A band-filling lower bound for the attractive Hubbard model on the square lattice of columnar dimers at n = 1/2

Spin-½ electrons move on an infinite two-dimensional lattice with sites A and B in each cell. Each cell's bonds, with the far end's cell offset in brackets, are of three types:
  α (dimers): A–B, with t = 1
  β (between dimers): B–A(1,0), with t = 0.7
  γ (between dimers): A–A(0,1), B–B(0,1), with t = 0.7
Each site has four bonds.

  H = −Σ_bonds t T_ij + Σ_sites U d_i,

with T_ij = Σ_σ (c†_iσ c_jσ + h.c.), n_i = n_i↑ + n_i↓ and d_i = n_i↑ n_i↓. Here U = −6. There are n = 1/2 electrons per site, or 1 per cell, and e is the ground-state energy per site. How well does Pauli's principle for the Hubbard operators bound e?

Bounds are rounded outwards (lower ones down, upper ones up). Gaps and percentages come from the printed numbers.

All sites are equivalent, so a ground state averaged over lattice symmetries and spin rotations has ⟨n_iσ⟩ = 1/4. Split c_σ into ξ_σ = c_σ(1 − n_−σ) and η_σ = c_σ n_−σ. Their mean anticommutators are 3/4 and 1/4, with no cross term. On a site Σ_σ η†η = 2d and ξ†η = 0, so for any μ and λ, H − μN is a quadratic form in (ξ, η). Each level ε of the hopping matrix gives it the block [[ε − μ, ε − λ], [ε − λ, ε − μ − 3]]. Since 0 ≤ A†A ≤ {A, A†} for any sum A of these operators, the matching block of occupations lies between 0 and diag(3/4, 1/4). Its least energy f is the sum of the negative eigenvalues of that diagonal matrix times the form's block. They solve E² − τE + D = 0, with τ the product's trace and D its determinant. With both spins,
  e ≥ 0.5μ + 2 avg f(ε),
where avg is the mean over the levels.

At wave vector k the levels solve ε² + (2.8 cos k₂)ε − 0.51 − 1.4 cos k₁ + 0.98 cos 2k₂ = 0. Let w sum the products of t over the walks of j steps from A to each site. By j:
    1: 1 on B; 0.7 on B(−1,0), A(0,−1), A(0,1). Σw² = 2.47.
    2: 2.47 on A; 1.4 on B(0,−1), B(0,1); 0.98 on B(−1,−1), B(−1,1); 0.7 on A(−1,0), A(1,0); 0.49 on A(0,−2), A(0,2). Σw² = 13.4019.
    3: 4.92 on B; 4.158 on A(0,−1), A(0,1); 3.801 on B(−1,0); 1.47 on A(−1,−1), A(−1,1), B(0,−2), B(0,2), A(1,−1), A(1,1); 1.029 on B(−1,−2), B(−1,2); 0.7 on B(1,0); 0.49 on B(−2,0); 0.343 on A(0,−3), A(0,3). Σw² = 89.280409.
    4: 13.4019 on A; 9.66 on B(0,−1), B(0,1); 7.7616 on B(−1,−1), B(−1,1); 6.202 on A(−1,0), A(1,0); 5.341 on A(0,−2), A(0,2); 2.058 on 4 sites; 1.96 on B(1,−1), B(1,1); 1.372 on 4 sites; 0.9604 on B(−1,−3), B(−1,3); 0.49 on A(−2,0), A(2,0); 0.2401 on A(0,−4), A(0,4). Σw² ≈ 655.30.
The moment M_j = avg ε^j is (−1)^j w at the start, and M_2j = Σw². So M_2 = 2.47, M_4 = 13.4019, M_6 = 89.280409 and M_8 ≈ 655.30, and odd ones vanish. Numbers marked ≈ are rounded from exact fractions, which the later steps use.

A site's |t| add up to 3.1, so x = ε/3.1 lies in [−1, 1], and any polynomial p(x) ≤ f there gives a bound. It suffices that p ≤ 0, p ≤ τ and p² − τp + D ≥ 0, which exact root isolation confirms. The mean of x^j is M_j/3.1^j, shown rounded where it is long.
  μ = −2.5, λ = −0.3: τ = ε + 1.75, D = 0.2625ε − 0.25125, p = −0.983x² + 0.773x − 0.153, and −1.25 + 2(−0.153 − 0.983 × 247/961) gives e ≥ −2.0614.
  μ = −2.7, λ = −0.7: τ = ε + 1.95, D = 0.1875ε − 0.24375, p = −0.099x⁴ + 0.412x³ − 0.652x² + 0.458x − 0.12, and −1.35 + 2(−0.12 − 0.652 × 247/961 − 0.099 × 0.14512) gives e ≥ −1.9539.
  μ = −2.6, λ = −0.7: τ = ε + 1.85, D = 0.15ε − 0.286875, p = 0.256x⁶ − 0.213x⁵ − 0.414x⁴ + 0.635x³ − 0.545x² + 0.425x − 0.145, and −1.3 + 2(−0.145 − 0.545 × 247/961 − 0.414 × 0.14512 + 0.256 × 0.10060) gives e ≥ −1.9389.
For the last, with each entry rounded from its exact value:
ε | τ | D | roots | f | p
−3.1 | −1.250 | −0.752 | −1.694, 0.444 | −1.694 | −1.695
−2.325 | −0.475 | −0.636 | −1.069, 0.594 | −1.069 | −1.073
−1.55 | 0.300 | −0.519 | −0.586, 0.886 | −0.586 | −0.588
−0.775 | 1.075 | −0.403 | −0.294, 1.369 | −0.294 | −0.297
0 | 1.850 | −0.287 | −0.144, 1.994 | −0.144 | −0.145
0.775 | 2.625 | −0.171 | −0.063, 2.688 | −0.063 | −0.065
1.55 | 3.400 | −0.054 | −0.016, 3.416 | −0.016 | −0.018
2.325 | 4.175 | 0.062 | 0.015, 4.160 | 0 | −0.001
3.1 | 4.950 | 0.178 | 0.036, 4.914 | 0 | −0.001

Upper bounds come from trial states. Uncorrelated sites, filled at random so as to minimize just the on-site terms, have energy −1.5. A BCS state (on-site pair amplitudes up to 0.38) gives e ≤ −1.7944. Separate strips holding 7/8 of the bonds, in matrix-product states of bond dimension 120, give e ≤ −1.7994. A gap is the distance from a lower bound to −1.7994, relative to the energy −1.5 + 1.7994 = 0.2994 gained over the uncorrelated sites.

Higher degrees use longer walks:
highest degree allowed | μ | λ | lower bound | gap | seconds
2 | −2.5 | −0.3 | −2.0614 | 88% | 0.2
4 | −2.7 | −0.7 | −1.9539 | 52% | 0.2
6 | −2.6 | −0.7 | −1.9389 | 47% | 0.2
8 | −2.57 | −0.66 | −1.9358 | 46% | 0.3
12 | −2.56 | −0.67 | −1.9347 | 45% | 0.4
16 | −2.56 | −0.66 | −1.9345 | 45% | 0.6
24 | −2.56 | −0.66 | −1.9344 | 45% | 0.9

Bounding the two parts of H separately gives −1.0402 for the free band (at degree 24) and −1.5 for the on-site term, or −2.5402 together, a gap of 247%. The table's last row closes 82% of that. With λ = μ, so that no multiple of ξ†η = 0 is added to H − μ Σ c†c, degree 24 gives −2.3423 in place of −1.9344.

Anderson's bound instead spreads one cell of H − μN over equivalent terms of an operator h on the sites A00 B00 A01 B01 B02 A11, numbered from 1, and takes its lowest level over all particle numbers. Sites are named by position, so B10 is site B of cell (1,0). The best weights, at μ = −3.55, round to
  h = −0.18 T_12 − 0.82 T_34 − 0.7 T_46 − 0.21 T_13 − 0.67 T_24 − 0.52 T_45 − 0.15 d_1 − 1.31 d_2 − 1.76 d_3 − 7.78 d_4 − 0.24 d_5 − 0.76 d_6 + 0.16 n_1 + 0.74 n_2 + 1.02 n_3 + 4.52 n_4 + 0.18 n_5 + 0.48 n_6.
With 0, 1, 2, … electrons the lowest levels are about 0.00, −0.03, −0.468, −0.40, −0.470, −0.32, −0.38, −0.19, −0.26, −0.02, 0.08, 1.94, 2.20. The proved minimum gives e ≥ [−0.4699 − 3.55]/2 ≥ −2.0100. A separate certificate, not shown, has less rounded coefficients, and its own minimum over all particle numbers gives −2.0096.
Below, n varies, and new upper bounds are from mean-field states.
n | separate parts | degree 24 | cluster | upper bound
1/4 | −1.3894 | −1.0068 | −1.0468 | −0.9276
1/2 | −2.5402 | −1.9344 | −2.0096 | −1.7994
3/4 | −3.4873 | −2.7941 | −2.8574 | −2.6107
1 | −4.2965 | −3.5933 | −3.6336 | −3.3821
The cluster never beats the degree-24 bound here.

Result: −1.9344 ≤ e ≤ −1.7994, a gap of 45%. The lower bound comes from band filling at degree 24, by a separate certificate that is not shown. The best mean-field energy found, −1.7944, is too high by 0.0050 to 0.1400.